Two-electron density-matrix bounds for singlet HfC, (6e, 9o)

The bond length is set to 1.89 Å. H is the Coulomb Hamiltonian of 6 electrons in the 9 natural orbitals of a ¹A₁ CASSCF/def2-SVP (core potential on Hf) solution, with 6 inner orbitals (4 a₁, 1 b₁, 1 b₂) kept full. This finite model is defined by its integrals in double precision, and its lower bounds say nothing about the continuum.

Orbitals (C2v labels; main atomic weights; outer means beyond the valence shells):
1 (b₁), 2 (b₂): π; Hf 5d 50%, C 2p 49%
3 (a₁): σ; Hf 6s 45%, C 2p 37%
4 (a₁): σ*; C 2p 43%, Hf 6s 35%
5 (b₁), 6 (b₂): π*; C 2p 51%, Hf 5d 48%
7 (a₁): σ*; Hf 5d 47%, C 2p 13%, non-valence 34%
8 (a₁), 9 (a₂): outer δ

The determinant Φ with occupations |222000000⟩ lies at −84.9817 hartree. E is H's lowest singlet eigenvalue, in millihartree (mEh) from there, and −E will be called the correlation energy. How closely does each positivity condition bound E, and what does it forbid?

Energy bounds are rounded outwards (lower ones down, upper ones up). The gaps and percentages that follow come from the printed numbers, and are rounded down where marked ≥.

⟨H⟩ is linear in the one- and two-electron density matrices (the moments), so its minimum under conditions that every state obeys is a lower bound, here certified in interval arithmetic. The minimizing moments are called the optimum. With annihilators a, occupations n = a†a and their total N, ⟨B†B⟩ ≥ 0 for any linear combination B of monomials aa (D), a†a† (Q) or a†a (G). For aaa (T1) or a†aa (T2), the three-electron terms cancel in ⟨B†B + BB†⟩ ≥ 0. The moments are spin-invariant, and obey the sum rules ⟨X(N − 6)⟩ = ⟨XS_z⟩ = 0 for X = 1 or a†a. So the 6 electrons form 6 singlet and 9 triplet pairs, and the 12 holes 21 and 45. The 498 distinct moments fill blocks of these sizes.
operators | A₁ | A₂ | B₁ | B₂
D, Q, spin 0 | 17 | 8 | 10 | 10
D, Q, spin 1 | 8 | 8 | 10 | 10
G, spin 0 | 25 | 16 | 20 | 20
G, spin 1 | 25 | 16 | 20 | 20
T1, spin 1/2 | 64 | 56 | 60 | 60
T1, spin 3/2 | 16 | 24 | 22 | 22
T2, spin 1/2 | 196 | 169 | 182 | 182
T2, spin 3/2 | 80 | 80 | 82 | 82

H couples Φ by V = 106 mEh to a function with occupations |220200000⟩ that lies Δ = 140 above it, so those two alone reach about Δ/2 − √(V² + Δ²/4) = −57. Full CI (672 ¹A₁ functions) gives a state Ψ with the leading weights |222000000⟩ 0.737, |220200000⟩ 0.144, |112011000⟩ 0.019, |022020000⟩ 0.016, |202002000⟩ 0.016, |121110000⟩ 0.014 and occupations 1.899, 1.899, 1.626, 0.361, 0.099, 0.099, 0.013, 0.002, 0.002. Ψ proves E ≤ −165.737 and is numerically exact, so a lower bound's gap to that is its own slack. Among cheaper upper bounds, CISD (57 functions) gives −138, CISDT (203 functions) gives −141 and CISDTQ (458 functions) gives −163.5.

In the ladder, Pauli caps each spin orbital at one electron. An eigenvalue is the least value of a condition's mean square over B with coefficients of norm 1, and the last column has those below −10⁻⁵ of the next two conditions, at each optimum.
conditions | E ≥ | gap | gap over −E | seconds | eigenvalues
D | −1106 | 940.263 | 567% | 0.3 | Q −2.0, G −6.0
D+Pauli | −1052 | 886.263 | 535% | 0.3 | Q −1.0, G −4.0
DQ | −985 | 819.263 | 494% | 0.3 | G −1.8, T1 −0.45
DG | −183.65 | 17.913 | 11% | 0.5 | Q −0.13, T1 −0.13
DQG | −180.44 | 14.703 | 8.9% | 0.6 | T1 −0.020, T2 −0.024
DQG+T1 | −176.18 | 10.443 | 6.3% | 1.3 | T2 −0.013
DQG+T2 | −167.433 | 1.696 | 1.0% | 7.3 | –
DQG+T1+T2 | −167.433 | 1.696 | 1.0% | 8.4 | –

D alone lets orbital 4 [σ*] hold 2.96 electrons, and Pauli closes 5.7% of the D gap.

The D+Pauli optimum violates Q, for example on orbitals 3 [σ] and 4 [σ*]. Take B₁ = a†₃↑a†₄↓ and B₂ = a†₃↓a†₄↑.
rounded mean of | Ψ | D+Pauli
B₁†B₁ = (1−n₃↑)(1−n₄↓) = 1 − n₃↑ − n₄↓ + n₃↑n₄↓ | 0.017 | 0.000
B₂†B₂ = (1−n₃↓)(1−n₄↑) = 1 − n₃↓ − n₄↑ + n₃↓n₄↑ | 0.017 | 0.000
B₁†B₂ = a₄↓a₃↑a†₃↓a†₄↑ = a†₃↓a†₄↑a₄↓a₃↑ | −0.003 | 0.930
In the last column B₁ has a mean square of about zero, which by Cauchy–Schwarz leaves no room for such a cross term. For B = B₁ − B₂, ⟨B†B⟩ = 0.000 + 0.000 − 2×0.930 = −1.860, against 0.040 in Ψ. In all, Q closes 7.6% of the D+Pauli gap. Imposing this 2×2 block alone gives E ≥ −1001, or 76% of the gain from Q. All of Q on these 2 orbitals gives E ≥ −999, or 79% of that gain.

The DQ optimum violates G, for example on orbitals 1, 2 [π] and 5, 6 [π*]. Take B₁ = a†₆↓a₅↓ and B₂ = a†₂↑a₁↑.
rounded mean of | Ψ | DQ
B₁†B₁ = n₅↓(1−n₆↓) = n₅↓ − n₅↓n₆↓ | 0.043 | 0.004
B₂†B₂ = n₁↑(1−n₂↑) = n₁↑ − n₁↑n₂↑ | 0.043 | −0.002
B₁†B₂ = a†₅↓a₆↓a†₂↑a₁↑ = a†₂↑a†₅↓a₆↓a₁↑ | −0.014 | −0.191
The last column's −0.002 for B₂ is already impossible, and the cross term makes it worse. For B = B₁ + B₂, ⟨B†B⟩ = 0.004 − 0.002 − 2×0.191 = −0.380, against 0.058 in Ψ. In all, G closes 98% of the DQ gap. Imposing this 2×2 block alone gives E ≥ −983, or 0.2% of the gain from G. All of G on these 4 orbitals gives E ≥ −846, or 17% of that gain.

The DG optimum violates Q, for example on orbitals 1, 2 [π]. Take B₁ = a†₁↑a†₁↓ and B₂ = a†₂↑a†₂↓.
rounded mean of | Ψ | DG
B₁†B₁ = (1−n₁↑)(1−n₁↓) = 1 − n₁↑ − n₁↓ + n₁↑n₁↓ | 0.027 | 0.019
B₂†B₂ = (1−n₂↑)(1−n₂↓) = 1 − n₂↑ − n₂↓ + n₂↑n₂↓ | 0.027 | 0.019
B₁†B₂ = a₁↓a₁↑a†₂↑a†₂↓ = a†₂↑a†₂↓a₁↓a₁↑ | 0.006 | −0.041
In the last column the cross term's size exceeds the Cauchy–Schwarz limit √(0.019×0.019) = 0.019. For B = B₁ + B₂, ⟨B†B⟩ = 0.019 + 0.019 − 2×0.041 = −0.044, against 0.066 in Ψ. In all, Q closes 18% of the DG gap. Imposing this 2×2 block alone gives E ≥ −183.46, or 5.9% of the gain from Q. All of Q on these 2 orbitals gives E ≥ −183.46, or 5.9% of that gain.

The DQG optimum violates T1, for example on orbitals 1, 2 [π] and 5, 6 [π*]. Take B₁ = a₅↑a₂↓a₂↑ and B₂ = a₆↓a₂↑a₁↑ (braces are anticommutators).
rounded mean of | Ψ | DQG
{B₁†, B₁} = n₂↑n₂↓n₅↑ + (1−n₂↑)(1−n₂↓)(1−n₅↑) = 1 − n₂↑ − n₂↓ − n₅↑ + n₂↑n₂↓ + n₂↑n₅↑ + n₂↓n₅↑ | 0.055 | 0.064
{B₂†, B₂} = n₁↑n₂↑n₆↓ + (1−n₁↑)(1−n₂↑)(1−n₆↓) | 0.014 | 0.000
{B₁†, B₂} = −[n₂↑ + (1−n₂↑)]a†₂↓a†₅↑a₆↓a₁↑ = −a†₂↓a†₅↑a₆↓a₁↑ | 0.019 | 0.023
In the last column B₂ has a mean square of about zero, which by Cauchy–Schwarz leaves no room for such a cross term. For B = B₁ − 2B₂, ⟨B†B + BB†⟩ = 0.064 + 4×0.000 − 4×0.023 = −0.028, against 0.035 in Ψ. In all, T1 closes 29% of the DQG gap. Imposing this 2×2 block alone gives E ≥ −180.31, or 3.1% of the gain from T1. All of T1 on these 4 orbitals gives E ≥ −179.72, or 17% of that gain.

The DQG optimum violates T2, for example on orbitals 1 [π], 3 [σ], 4 [σ*] and 5 [π*]. Take B₁ = a†₅↓a₄↓a₄↑ and B₂ = a†₁↓a₄↑a₃↓.
rounded mean of | Ψ | DQG
{B₁†, B₁} = n₄↑n₄↓(1−n₅↓) + (1−n₄↑)(1−n₄↓)n₅↓ = n₅↓ + n₄↑n₄↓ − n₄↑n₅↓ − n₄↓n₅↓ | 0.185 | 0.199
{B₂†, B₂} = (1−n₁↓)n₃↓n₄↑ + n₁↓(1−n₃↓)(1−n₄↑) | 0.020 | 0.004
{B₁†, B₂} = −[n₄↑ + (1−n₄↑)]a†₁↓a†₄↓a₅↓a₃↓ = −a†₁↓a†₄↓a₅↓a₃↓ | 0.040 | 0.052
In the last column the cross term's size exceeds the Cauchy–Schwarz limit √(0.199×0.004) = 0.028. For B = B₁ − 3B₂, ⟨B†B + BB†⟩ = 0.199 + 9×0.004 − 6×0.052 = −0.077, against 0.125 in Ψ. In all, T2 closes 88% of the DQG gap. Imposing this 2×2 block alone gives E ≥ −180.35, or 0.7% of the gain from T2. All of T2 on these 4 orbitals gives E ≥ −179.60, or 6.5% of that gain.

The DQG+T1 optimum violates T2, for example on orbitals 1, 2 [π], 3 [σ] and 5 [π*]. Take B₁ = a†₂↓a₂↑a₁↑, B₂ = a†₃↓a₃↑a₁↑ and B₃ = a†₅↓a₅↑a₁↑.
rounded mean of | Ψ | DQG+T1
{B₁†, B₁} = n₁↑n₂↑(1−n₂↓) + (1−n₁↑)(1−n₂↑)n₂↓ = n₂↓ + n₁↑n₂↑ − n₁↑n₂↓ − n₂↑n₂↓ | 0.0167 | 0.0188
{B₂†, B₂} = n₁↑n₃↑(1−n₃↓) + (1−n₁↑)(1−n₃↑)n₃↓ | 0.0121 | 0.0109
{B₃†, B₃} = n₁↑n₅↑(1−n₅↓) + (1−n₁↑)(1−n₅↑)n₅↓ | 0.0095 | 0.0081
{B₁†, B₂} = [n₁↑ + (1−n₁↑)]a†₂↑a†₃↓a₃↑a₂↓ = a†₂↑a†₃↓a₃↑a₂↓ | −0.0077 | −0.0121
{B₁†, B₃} = [n₁↑ + (1−n₁↑)]a†₂↑a†₅↓a₅↑a₂↓ = a†₂↑a†₅↓a₅↑a₂↓ | 0.0040 | 0.0078
{B₂†, B₃} = [n₁↑ + (1−n₁↑)]a†₃↑a†₅↓a₅↑a₃↓ = a†₃↑a†₅↓a₅↑a₃↓ | 0.0011 | 0.0039
For B = B₁ + B₂ − B₃, the last column gives ⟨B†B + BB†⟩ = 0.0188 + 0.0109 + 0.0081 − 2×0.0121 − 2×0.0078 − 2×0.0039 = −0.0098, against 0.0127 in Ψ. In all, T2 closes 84% of the DQG+T1 gap. Imposing this 3×3 block alone gives E ≥ −176.08, or 1.1% of the gain from T2. All of T2 on these 4 orbitals gives E ≥ −176.07, or 1.3% of that gain.

The optima's moments, here and above, are uncertified. In this selection, n with no arrow counts both spins, and S is an orbital's spin.
rounded mean of | Ψ | DQG+T1+T2 | DQG+T1 | DQG | DQ
n₁, n₂ | 1.899 | 1.894 | 1.867 | 1.857 | 1.375
n₃ | 1.626 | 1.628 | 1.633 | 1.621 | 1.338
n₄ | 0.361 | 0.359 | 0.396 | 0.416 | 0.596
n₅, n₆ | 0.099 | 0.104 | 0.105 | 0.110 | 0.623
n₇ | 0.013 | 0.014 | 0.021 | 0.023 | 0.066
n₈, n₉ | 0.002 | 0.002 | 0.003 | 0.003 | 0.003
a†₄↑a†₄↓a₃↓a₃↑ | −0.357 | −0.355 | −0.347 | −0.365 | −0.490
a†₅↑a†₅↓a₁↓a₁↑ | −0.150 | −0.152 | −0.163 | −0.170 | −0.332
a†₇↑a†₇↓a₃↓a₃↑ | −0.023 | −0.023 | −0.052 | −0.047 | −0.033
S₁·S₅ | −0.020 | −0.020 | −0.021 | −0.019 | 0.000
S₁·S₃ | −0.011 | −0.013 | −0.018 | −0.012 | 0.050

So −167.433 ≤ E ≤ −165.737. CISD provably holds at least 138/180.44 ≥ 76.4% of the correlation energy by DQG, and 138/167.433 ≥ 82.4% by DQG+T1+T2.